A moment hierarchy for spins 1/2 on a snub cube

All 24 sites have spin s = 1/2. H = Σ J Sᵢ·Sⱼ over 60 bonds:
J = 1 on the path 1–2–…–24, 1–3, 1–4, 1–5, 1–9, 2–9, 2–10, 2–15, 3–16, 3–17, 4–6, 4–17, 5–7, 5–8, 6–23, 6–24, 7–12, 7–24, 8–11, 8–12, 9–11, 10–14, 10–15, 11–13, 12–21, 13–20, 13–21, 14–19, 14–20, 15–19, 16–18, 16–19, 17–23, 18–22, 18–23, 20–22, 21–24, 22–24
It has 1.7×10⁷ states and 24 site symmetries. Enclose its ground-state energy E₀.

Bounds are rounded outwards (lower ones down, upper ones up), and μ is rounded up. Gaps and percentages come from the printed bounds.

Luttinger–Tisza. The matrix J has det(x − J) = (x + 1)⁴(x − 5)(x² − 2x − 6)³(x² + 2x − 2)²(x³ + x² − 4x − 2)³. Its lowest eigenvalue is about −2.7321 (2-fold), so J + μ ⪰ 0 for μ = 2.733. Then H + ½Σ μSᵢ² is a sum of squares, and E₀ ≥ −½Σ μ s(s+1) = −½(24×2.733×0.75) ≥ −24.597. With s² instead, unentangled states have ⟨H⟩ ≥ −8.199.

Or split H into solvable pieces and their symmetry images, and add up the minima. S(A) sums the spins on the sites A:
  0.25 S₁·S(3,4,5,9) ≥ −0.25×(1/2)×(2 + 1) = −0.375 [24 images]
  0.25 S(1,2,3)² ≥ 0.25×(1/2)×(3/2) = 0.1875 [24 images]
Pairs in several pieces get their full J: 2×0.5 = 1 on 1–2; 0.5 + 2×0.25 = 1 on 1–3, 1–5 (and pairs equivalent by symmetry). Subtract the squares' s(s+1) terms, 18×0.75 = 13.5. So E₀ ≥ −24×0.375 + 24×0.1875 − 13.5 = −18. Luttinger–Tisza's optimum would make 0.25 S₁·S(3,4,5,9) ≈ −0.51, below its minimum.

Singlets on 1–4, 2–15, 3–16, 5–7, 6–24, 8–11, 9–10, 12–21, 13–20, 14–19, 17–23, 18–22 give E₀ ≤ −12×0.75 = −9.

Matrix-product states of spin 0 keeping 10, 30, 100 and 300 multiplets (9 s) certify E₀ ≤ −12.612, −13.144, −13.322 and −13.330. From below, minimize ⟨H⟩ over moments that obey ⟨O†O⟩ ≥ 0 for O in a growing span of operators, and two commutator conditions that any ground state meets. Quadratics are Sᵢ·Sⱼ, Sᵢ×Sⱼ and the symmetric traceless tensors SᵢᵃSⱼᵇ. Gaps are relative to the best trial energy, −13.330:
  the identity and the 24 spins, which is Luttinger–Tisza with the best μ (16 moments, <0.1 s): E₀ ≥ −24.589, gap 84%
  + quadratics on the 60 bonds (234 moments, 0.1 s): E₀ ≥ −14.288, gap 7.2%
  + quadratics on 156 pairs within distance 2 (1063 moments, 2 s): E₀ ≥ −14.097, gap 5.8%
  + quadratics on all 276 pairs (1420 moments, 11 s): E₀ ≥ −13.976, gap 4.8%
  + ⟨[H, Sᵢ·Sⱼ×Sₖ]⟩ = 0 (1420 moments, 11 s): E₀ ≥ −13.947, gap 4.6%
  + ⟨[O†, [H, O]]⟩ ≥ 0 (1420 moments, 41 s): E₀ ≥ −13.806, gap 3.6%
So −0.5753 ≤ E₀/24 ≤ −0.5554. Entanglement gains at least −8.199 + 13.33 = 5.131, and the enclosure's width, 0.476, is 9.3% of that.

The quadratics gain 10.613 in reaching −13.976. That bound falls to −14.071 (under 1% of the gain lost) without Sᵢ·Sⱼ, falls to −14.071 (under 1% of the gain lost) without Sᵢ×Sⱼ and falls to −14.000 (under 1% of the gain lost) without the tensors.

Uncertified mean ⟨Sᵢ·Sⱼ⟩ in the last relaxation (trial state in brackets), for 168 of the 276 pairs:
  distance 1: −0.022 (0.029) on 12 pairs like 1–2, −0.176 (−0.155) on 24 pairs like 1–3, −0.388 (−0.415) on 24 pairs like 1–5
  distance 2: 0.152 (0.136) on 12 pairs like 1–6, 0.036 (0.045) on 24 pairs like 1–7, 0.197 (0.210) on 12 pairs like 1–8, 0.116 (0.092) on 24 pairs like 1–10
  distance 3: −0.084 (−0.082) on 24 pairs like 1–12
  distance 4: −0.051 (−0.057) on 12 pairs like 1–20
The pieces' gap of 35% arises as the trial state's unrounded correlations give 0.25 S₁·S(3,4,5,9) ≈ −0.28 against −0.375 and 0.25 S(1,2,3)² ≈ 0.29 against 0.1875.

With ⟨H⟩ at most the trial energy, quadratics and commutators certify that in any ground state ⟨Sᵢ·Sⱼ⟩, averaged over the 12 pairs like 1–2, is in [−0.197, 0.096], which leaves its sign open. Likewise S(S+1) ≤ 3, so the total spin is at most 1.